Two spinless fermions in a lattice of four wells, in one dimension

Two spinless fermions (ħ = m = 1) move in the continuum between hard walls at x = ±4, in the potential v(x) = 2 cos(πx). They have the softened dipolar repulsion w(r) = 1/(r² + 1)^(3/2). E is the lowest level, and E′ the second level.

Bounds, including those on w, one-particle levels and Onsager's cost, are rounded outwards (lower ones down, upper ones up). Gaps come from the printed numbers.

The lowest one-particle levels are:
orbital | free wavenumber | energy to first order in v | certified at least
1 | (1/8)π | 0.0771 + 0 | −0.3234
2 | (1/4)π | 0.3084 + 0 | −0.1668
3 | (3/8)π | 0.6940 + 0 | 0.0351
4 | (1/2)π | 1.2337 − 1.0000 | 0.1421
Dropping w gives E ≥ −0.3234 − 0.1668 = −0.4902, and w ≥ w(8) ≥ 0.001 raises that to −0.4892.

Onsager: w is positive definite, so the two particles with countercharges 0.4 and 0.4 at −1.5 and 1.5 have energy ≥ 0, self-terms included. In place of their repulsion, v gains 0.4w(|x + 1.5|) + 0.4w(|x − 1.5|), at a cost of ½(2 + 0.4² + 0.4²)w(0) + 0.16w(3) ≤ 1.166. The new levels give E ≥ −0.080 + 0.007 − 1.166 = −1.239, worse than dropping w.

A preliminary trial state gives E ≤ −0.43. Bazley's inequality w ≥ P[P(w + c)⁻¹P]⁻¹P − c holds for any projection P and shift c > 0. If P keeps the orbital products with energy under the cutoff −0.43 + c, all others stay at or above −0.43, and a finite matrix gives the bound. For the orbitals (1,2) alone, ⟨w⟩ ≈ 0.247 − 0.183 ≈ 0.064 would become 1/7.021 − 0.1 ≈ 0.042 at c = 0.1. The cutoff −0.33 keeps one state and gives −0.448. The final trial state's main configurations in the first eight orbitals have these uncertified weights.
orbitals | energy | in that matrix's lowest state | in the final trial state
(1,2) | −0.3234 − 0.1668 = −0.4902 | 1.0000 | 0.9804
(2,3) | −0.1668 + 0.0351 = −0.1317 | left out | 0.0123
(1,4) | −0.3234 + 0.1421 = −0.1813 | left out | 0.0059
(3,4) | 0.0351 + 0.1421 = 0.1772 | left out | 0.0012
all others | – | under 0.0005 | 0.0002

Rayleigh–Ritz gives upper bounds, and gaps are relative to w's effect, 0.0560.
c | cutoff | states | lower | upper | gap | time
0.1 | −0.33 | 1 | −0.448 | −0.425 | 41% | 50 ms
0.3 | −0.13 | 4 | −0.4389 | −0.4325 | 11% | 50 ms
3 | 2.57 | 10 | −0.43436 | −0.43407 | 0.52% | 40 ms
10 | 9.57 | 42 | −0.4342257 | −0.4342181 | 0.014% | 60 ms
At the fixed cutoff 2.57, c = 0.15 gives −0.43625, c = 1.5 gives −0.43458, c = 3 gives −0.43436 and c = 3.3 gives only the omitted states' 2.57 − 3.3 = −0.73. Altogether −0.4342257 ≤ E ≤ −0.4342181.

The same method encloses the other states.
state | bound without w | main orbitals and weight | lower | upper | minus E
second level | −0.2883 | (1,3), 96% | −0.229423 | −0.229411 | [0.2047951, 0.2048147]
third level | −0.1813 | (1,4), 59% | −0.094629 | −0.094610 | [0.3395891, 0.3396157]

Other repulsions give:
w | E | E′ − E
0.1/(r² + 1)^(3/2) | [−0.48377, −0.48376] | [0.20248, 0.20250]
0.25/(r² + 1)^(3/2) | [−0.47458, −0.47457] | [0.20327, 0.20329]
0.5/(r² + 1)^(3/2) | [−0.46013, −0.46012] | [0.20418, 0.20420]
1.5/(r² + 1)^(3/2) | [−0.41178, −0.41177] | [0.20441, 0.20443]